Barta's bound for the XXZ model on a fan of 5 triangles

For 7 spins 1/2, H = Σ (−SᵢˣSⱼˣ − SᵢʸSⱼʸ − 0.5 SᵢᶻSⱼᶻ) over 11 bonds: 1–2, 1–7, 2–3, 2–7, 3–4, 3–7, 4–5, 4–7, 5–6, 5–7, 6–7. Bound the lowest energy E with total Sᶻ = 1/2, and the step from E to the lowest energy with Sᶻ = 3/2.

Bounds are rounded outwards (lower ones down, upper ones up) unless marked “about”, and the stars' minima are rounded down. Errors and the step's range come from the printed bounds.

Every exchange element is −1/2, though the graph has odd loops, so E ≥ min Hψ/ψ for any ψ > 0 on the 35 configurations with 3 spins down. If a counts antiparallel bonds, ψ = 1 has Hψ/ψ = −1.375 − 0.25a. As a is at most 8 and averages 11×2×3×4/(7×6) = 44/7, −3.375 ≤ E ≤ −2.946.

Take ψ = tᵃ with t = 1.07. Exchanging an antiparallel bond's spins adds −½t^(the change in a) to the diagonal energy. The worst configuration at each a:
a | configurations | down spins of the worst | Hψ/ψ
8 | 5 | {2,5,7} | 0.625 − ½(2 + 4t⁻¹ + 2t⁻²) ≥ −3.118
7 | 10 | {2,3,5} | 0.375 − ½(3t + 1 + 2t⁻¹ + t⁻²) ≥ −3.102
6 | 12 | {1,4,5} | 0.125 − ½(t² + 4t + 1) ≥ −3.088
5 | 6 | {2,3,4} | −0.125 − ½(t³ + t² + 3t) ≥ −2.915
4 | 2 | {1,2,3} | −0.375 − ½(t³ + 2t² + t) ≥ −2.668
So E ≥ −3.118. Raising t worsens the row a = 6, and lowering it a = 8. Numerically, those values of a hold 32% and 20% of the true state's weight.

For comparison, a star of d bonds with Sᶻ = m has its lowest level at −Δ/4 − ½√((d+1)²/4 + (Δ² − 1)m²) if |m| ≤ (d − 1)/2, where Δ = −0.5 is the zz coupling. Its polarized states, at Δd/4, lie higher. H is half the sum of the stars of 2, 3 and 6 bonds around every site, with the minima 0.125 − ½√(1.5² − 0.75×0.5²), 0.125 − 4/4 and 0.125 − ½√(3.5² − 0.75×0.5²), so E ≥ ½(−2×0.594 − 4×0.875 − 1.612) = −3.15.

The eigenvector certifies −2.97989 ≤ E ≤ −2.97988. Barta's and Rayleigh's bounds, each optimized, with parameters counted after symmetry and errors relative to that upper end:
  tᵃ (1 parameter): −3.102 (4.1%) and −2.9757 (0.14%)
  a factor per bond and site (8 parameters): −3.043 (2.1%) and −2.9785 (0.046%)
  + pairs at distance 2 (11 parameters): −2.9837 (0.13%) and −2.97987 (<0.001%)
Rayleigh's best t is about 1.105, and at its unrounded value Barta's bound is about −3.20.

With 2 spins down, such functions give [−2.72067, −2.72066]. So by them alone the step lies between −2.72067 + 2.97987 = 0.2592 and −2.72066 + 2.9837 = 0.26304. That sector's eigenvector certifies [−2.72067, −2.72066], and the two eigenvectors narrow the difference to [0.25921, 0.25923].